Keeping one direction of a positive remainder for a quadratic-plus-quartic potential in four dimensions

(a) A particle in four dimensions has H = −∇² + V with V = 2r⁴ + 4r² (ħ²/2m = 1). E₀ is its lowest energy. Compare V with a solvable potential, then improve that bound by the Cauchy–Schwarz inequality.
(b) As in (a), with V = 4r⁴ + 4r².
(c) As in (a), with V = 9r⁴ + 4r².

Bounds are rounded outwards (lower ones down, upper ones up). Percentages come from the rounded numbers as printed.

(a) The ground state has no node, so work among radial states. Here ∇²ψ = ψ″ + 3ψ′/r, with weight r³.

With the harmonic potential V₀ = 9r², H₀ has levels eₙ = 3(4n + 4). It has φ = e^(−3r²/2) at energy e₀ = 12 and a gap Δ = 12 above it. The remainder P = V − V₀ + 25/8 is nonnegative,
  V − V₀ + 25/8 = 2r⁴ − 5r² + 25/8 = 2(r² − 5/4)² ≥ 0
and dropping it gives E₀ ≥ 12 − 25/8 = 71/8.

Keep instead P ≥ |Pφ⟩⟨Pφ|/⟨P⟩ and H₀ ≥ e₀ + Δ(1 − |φ⟩⟨φ|). Their sum exceeds e₀ by at least the lower eigenvalue δ of a 2 × 2 matrix on the span of φ and Pφ, with trace Δ + ⟨P²⟩/⟨P⟩ and determinant Δ⟨P⟩. Averaging over the normalized φ², ⟨rⁿ⁺²⟩/⟨rⁿ⟩ = (n + 4)/6, so ⟨r²⟩ = 2/3, ⟨r⁴⟩ = 2/3, ⟨r⁶⟩ = 8/9 and ⟨r⁸⟩ = 40/27. Then
  ⟨P⟩ = ⟨2r⁴ − 5r² + 25/8⟩ = 4/3 − 10/3 + 25/8 = 9/8
  ⟨P²⟩ = ⟨4r⁸ − 20r⁶ + 75r⁴/2 − 125r²/4 + 625/64⟩ = 160/27 − 160/9 + 25 − 125/6 + 625/64 = 3595/1728
  trace = 12 + (3595/1728)/(9/8) = 26923/1944 and determinant = 27/2
so E₀ ≥ 71/8 + δ = 71/8 + 26923/3888 − √((26923/3888)² − 27/2) > 9.9301. From above, φ itself gives E₀ ≤ 71/8 + 9/8 = 10.

Take ψ = (1 + 3r²/4)φ with φ = e^(−15r²/8), so that ψ′/φ = −45r³/16 − 9r/4. Averaging over the normalized φ², ⟨rⁿ⁺²⟩/⟨rⁿ⟩ = 2(n + 4)/15, so ⟨r²⟩ = 8/15, ⟨r⁴⟩ = 32/75, ⟨r⁶⟩ = 512/1125 and ⟨r⁸⟩ = 2048/3375. Then
  norm = ⟨9r⁴/16 + 3r²/2 + 1⟩ = 6/25 + 4/5 + 1 = 51/25
  kinetic = ⟨2025r⁶/256 + 405r⁴/32 + 81r²/16⟩ = 18/5 + 27/5 + 27/10 = 117/10
  potential = ⟨9r⁸/8 + 21r⁶/4 + 8r⁴ + 4r²⟩ = 256/375 + 896/375 + 256/75 + 32/15 = 3232/375
and E₀ ≤ (117/10 + 3232/375)/(51/25) = 15239/1530 < 9.9602.

So 9.9301 ≤ E₀ ≤ 9.9602, a gap of 0.30% of the zero-point energy. Numerically (uncertified) E₀ ≈ 9.95816. On the same scale the lower bounds 8.8750 and 9.9301 miss it by 11% and 0.28%, and the upper bounds 10.0000 and 9.9602 by 0.42% and 0.020%. The projection recovers 97% of what dropping P lost.

(b) With the harmonic potential V₀ = 100r²/9, H₀ has levels eₙ = (10/3)(4n + 4). It has φ = e^(−5r²/3) at energy e₀ = 40/3 and a gap Δ = 40/3 above it. The remainder P = V − V₀ + 19/6 is nonnegative,
  V − V₀ + 19/6 = 4r⁴ − 64r²/9 + 19/6 = 4(r² − 8/9)² + 1/162 ≥ 0
and dropping it gives E₀ ≥ 40/3 − 19/6 = 61/6.

Averaging over the normalized φ², ⟨rⁿ⁺²⟩/⟨rⁿ⟩ = 3(n + 4)/20, so ⟨r²⟩ = 3/5, ⟨r⁴⟩ = 27/50, ⟨r⁶⟩ = 81/125 and ⟨r⁸⟩ = 243/250. Then
  ⟨P⟩ = ⟨4r⁴ − 64r²/9 + 19/6⟩ = 54/25 − 64/15 + 19/6 = 53/50
  ⟨P²⟩ = ⟨16r⁸ − 512r⁶/9 + 6148r⁴/81 − 1216r²/27 + 361/36⟩ = 1944/125 − 4608/125 + 3074/75 − 1216/45 + 361/36 = 12061/4500
  trace = 40/3 + (12061/4500)/(53/50) = 75661/4770 and determinant = 212/15
so E₀ ≥ 61/6 + δ = 61/6 + 75661/9540 − √((75661/9540)² − 212/15) > 11.1143. From above, φ itself gives E₀ ≤ 61/6 + 53/50 = 842/75 < 11.2267.

Take ψ = (1 + r²)φ with φ = e^(−9r²/4), so that ψ′/φ = −9r³/2 − 5r/2. Averaging over the normalized φ², ⟨rⁿ⁺²⟩/⟨rⁿ⟩ = (n + 4)/9, so ⟨r²⟩ = 4/9, ⟨r⁴⟩ = 8/27, ⟨r⁶⟩ = 64/243 and ⟨r⁸⟩ = 640/2187. Then
  norm = ⟨r⁴ + 2r² + 1⟩ = 8/27 + 8/9 + 1 = 59/27
  kinetic = ⟨81r⁶/4 + 45r⁴/2 + 25r²/4⟩ = 16/3 + 20/3 + 25/9 = 133/9
  potential = ⟨4r⁸ + 12r⁶ + 12r⁴ + 4r²⟩ = 2560/2187 + 256/81 + 32/9 + 16/9 = 21136/2187
and E₀ ≤ (133/9 + 21136/2187)/(59/27) = 53455/4779 < 11.1854.

So 11.1143 ≤ E₀ ≤ 11.1854, a gap of 0.64% of the zero-point energy. Numerically (uncertified) E₀ ≈ 11.18005. On the same scale the lower bounds 10.1666 and 11.1143 miss it by 9.1% and 0.59%, and the upper bounds 11.2267 and 11.1854 by 0.42% and 0.048%. The projection recovers 94% of what dropping P lost.

(c) With the harmonic potential V₀ = 81r²/4, H₀ has levels eₙ = (9/2)(4n + 4). It has φ = e^(−9r²/4) at energy e₀ = 18 and a gap Δ = 18 above it. The remainder P = V − V₀ + 59/8 is nonnegative,
  V − V₀ + 59/8 = 9r⁴ − 65r²/4 + 59/8 = 9(r² − 65/72)² + 23/576 ≥ 0
and dropping it gives E₀ ≥ 18 − 59/8 = 85/8.

Averaging over the normalized φ², ⟨rⁿ⁺²⟩/⟨rⁿ⟩ = (n + 4)/9, so ⟨r²⟩ = 4/9, ⟨r⁴⟩ = 8/27, ⟨r⁶⟩ = 64/243 and ⟨r⁸⟩ = 640/2187. Then
  ⟨P⟩ = ⟨9r⁴ − 65r²/4 + 59/8⟩ = 8/3 − 65/9 + 59/8 = 203/72
  ⟨P²⟩ = ⟨81r⁸ − 585r⁶/2 + 6349r⁴/16 − 3835r²/16 + 3481/64⟩ = 640/27 − 2080/27 + 6349/54 − 3835/36 + 3481/64 = 20915/1728
  trace = 18 + (20915/1728)/(203/72) = 108611/4872 and determinant = 203/4
so E₀ ≥ 85/8 + δ = 85/8 + 108611/9744 − √((108611/9744)² − 203/4) > 13.198. From above, φ itself gives E₀ ≤ 85/8 + 203/72 = 121/9 < 13.445.

Take ψ = (1 + 2r²)φ with φ = e^(−3r²), so that ψ′/φ = −12r³ − 2r. Averaging over the normalized φ², ⟨rⁿ⁺²⟩/⟨rⁿ⟩ = (n + 4)/12, so ⟨r²⟩ = 1/3, ⟨r⁴⟩ = 1/6, ⟨r⁶⟩ = 1/9 and ⟨r⁸⟩ = 5/54. Then
  norm = ⟨4r⁴ + 4r² + 1⟩ = 2/3 + 4/3 + 1 = 3
  kinetic = ⟨144r⁶ + 48r⁴ + 4r²⟩ = 16 + 8 + 4/3 = 76/3
  potential = ⟨36r⁸ + 52r⁶ + 25r⁴ + 4r²⟩ = 10/3 + 52/9 + 25/6 + 4/3 = 263/18
and E₀ ≤ (76/3 + 263/18)/3 = 719/54 < 13.315.

So 13.198 ≤ E₀ ≤ 13.315, a gap of 0.88% of the zero-point energy. Numerically (uncertified) E₀ ≈ 13.2833. On the same scale the lower bounds 10.625 and 13.198 miss it by 20% and 0.64%, and the upper bounds 13.445 and 13.315 by 1.2% and 0.24%. The projection recovers 97% of what dropping P lost.